Confining the equilibrium size of ²Σu⁺ in three electrons on charges 3/2, 1 and 3/2 (line)

Three electrons move in the continuum around fixed point charges: X(1), X(2) and X(3) lie on a line in that order, with spacing R. In atomic units Ĥ = h₁ + h₂ + h₃ + 1/r₁₂ + 1/r₁₃ + 1/r₂₃ + C/R, with h = −∇²/2 − (3/2)/r_X(1) − 1/r_X(2) − (3/2)/r_X(3). Here C/R is the centres' exact repulsion, so C is 2·(3/2)/1 + (9/4)/2 = 4.125. The point group is D∞h, of whose rotations about the z axis only multiples of 45° are used to sort the states. E(R) is the lowest level in ²Σu⁺ (transforming like z). Where is its minimum, with the shape held fixed?

Bounds are rounded outwards (lower ones down, upper ones up), and each chord's constant term comes from its rounded slope. Gaps and percentages come from the printed numbers, and the gaps are rounded up.

At each size, h is replaced by certified lower bounds on its levels, and 1/r₁₂ by the smaller (Q r₁₂ Q)⁻¹ on a set Q of orbital pairs. That is Bazley's lower bound on E, and it also gives a ρ below the next level. A normalized ψ of K correlated Gaussians gives the upper bound λ, with residual r = (Ĥ − λ)ψ. For a shift c that makes Ĥ + c positive, (Ĥ − E)(Ĥ − ρ)/(Ĥ + c) ≥ 0. This weighted form of Temple's inequality puts E within the gap μ(ρ + c)/(ρ − λ) of λ, for a certified μ ≥ ⟨r|(Ĥ + c)⁻¹|r⟩, rounded up far enough to cover the rounding of λ. An uncertified scan with a small basis locates the well and guides the choice of sizes. At R = 1.68, where ρ = −2.153 and c = 9.645:

K | λ | weighted gap
16 | −2.872 | 0.0276·7.492/0.719 ≤ 0.288
32 | −2.8822 | 0.00845·7.492/0.7292 ≤ 0.0869
64 | −2.8852 | 0.00239·7.492/0.7322 ≤ 0.0245
128 | −2.88605 | 0.000494·7.492/0.73305 ≤ 0.00505
256 | −2.88622 | 0.000105·7.492/0.73322 ≤ 0.00108

The well's lowest upper bound is U = −2.88622, at R = 1.68. Other sizes, each with its own c, can do with fewer Gaussians where they lie well above that:

R | Bazley | ρ | K | λ | weighted gap | best lower bound L | seconds
0.7 | −1.9875 | −1.381 | 16 | −1.889 | 0.0292·11.727/0.508 ≤ 0.675 | −1.9875 | 17
1.2 | −2.8439 | −2.074 | 128 | −2.79128 | 0.000508·7.789/0.71728 ≤ 0.00552 | −2.79680 | 70
1.48 | −2.9192 | −2.150 | 256 | −2.87555 | 0.000105·7.463/0.72555 ≤ 0.00109 | −2.87664 | 250
1.58 | −2.9311 | −2.169 | 256 | −2.88401 | 0.000104·7.621/0.71501 ≤ 0.00111 | −2.88512 | 240
1.68 | −2.9263 | −2.153 | 256 | −2.88622 | 0.000105·7.492/0.73322 ≤ 0.00108 | −2.88730 | 230
1.77 | −2.9225 | −2.164 | 256 | −2.88448 | 0.000102·7.606/0.72048 ≤ 0.00108 | −2.88556 | 240
1.86 | −2.9161 | −2.176 | 256 | −2.88028 | 0.000101·7.707/0.70428 ≤ 0.00111 | −2.88139 | 230
2.1 | −2.8970 | −2.271 | 256 | −2.86232 | 9.98×10⁻⁵·7.565/0.59132 ≤ 0.00128 | −2.86360 | 220
2.6 | −2.8432 | −2.430 | 256 | −2.81798 | 9.09×10⁻⁵·7.784/0.38798 ≤ 0.00183 | −2.81981 | 210
3.6 | −2.7755 | −2.594 | 256 | −2.75690 | 6.72×10⁻⁵·7.761/0.16290 ≤ 0.00321 | −2.76011 | 180
5.5 | −2.7331 | −2.661 | 16 | −2.721 | 0.0126·8.089/0.060 ≤ 1.699 | −2.7331 | 19
8 | −2.7409 | −2.662 | 64 | −2.7339 | 0.00107·8.323/0.0719 ≤ 0.1239 | −2.7409 | 17

Scaling lengths by R turns R²Ĥ into a kinetic energy plus R times a fixed potential, so R²E is concave and lies above its chords. Between sizes a and b, R²(E − U) is therefore at least its own chord less |U|(R − a)(b − R). Give each size with L > U the reach w = R√((L − U)/|U|), rounded down. By Cauchy–Schwarz, E stays above U between two sizes whose reaches add up to more than the step between them:

R | L − U | w | w + next w, against the step
0.7 | 0.89872 | 0.39 | 0.601 > 0.5
1.2 | 0.08942 | 0.211 | 0.2962 > 0.28
1.48 | 0.00958 | 0.0852 | 0.116 > 0.1
1.58 | 0.00110 | 0.0308 | —
1.68 | −0.00108 | no reach | —
1.77 | 0.00066 | 0.0267 | 0.1027 > 0.09
1.86 | 0.00483 | 0.076 | 0.261 > 0.24
2.1 | 0.02262 | 0.185 | 0.579 > 0.5
2.6 | 0.06641 | 0.394 | 1.146 > 1
3.6 | 0.12611 | 0.752 | 2.012 > 1.9
5.5 | 0.15312 | 1.26 | 3.05 > 2.5
8 | 0.14532 | 1.79 | —

For small R, uniting the centres and dropping the electrons' repulsion (1s² 2s, charge 4) gives E ≥ −18 + 4.125/R, which is at least 2.62 up to R = 0.2. Its reach there is 0.276, and 0.666 > 0.5 joins it to R = 0.7. Over R ≤ 8, then, E is lowest between R = 1.58 and 1.77 (±5.7%), which proves a local minimum. The chords there, rounded down to R²E ≥ 7.75547 − 9.46702R and 8.48392 − 9.90062R, keep E above −2.8891 and −2.8885, so that minimum is in [−2.8891, −2.88622]. E is at least −2.7331 at R = 5.5 and down to −2.7339 or less at 8, so a barrier separates the well from the latter size. Scaling a trial function of kinetic energy T from its own size a gives E(R) ≤ T(a/R)² + (λ − T)(a/R). That is weakest between R = 3.6 and 5.5, where T = 2.6146 and 2.7406, and keeps E below −2.60 all the way. So the barrier is between 0.15312 and 0.2891 high. The minimum is between 0.13622 and 0.1391 below separated centres with one 1s electron on a charge 3/2, one 1s electron on another charge 3/2 and one 1s electron on a charge 1 (−9/8 − 9/8 − 1/2 = −2.75), a depth known to ±1.0%. Other ways of breaking up, or of changing shape, may lie lower. Bazley's bounds alone first exceed U at R = 1.2 and 2.6, going outwards.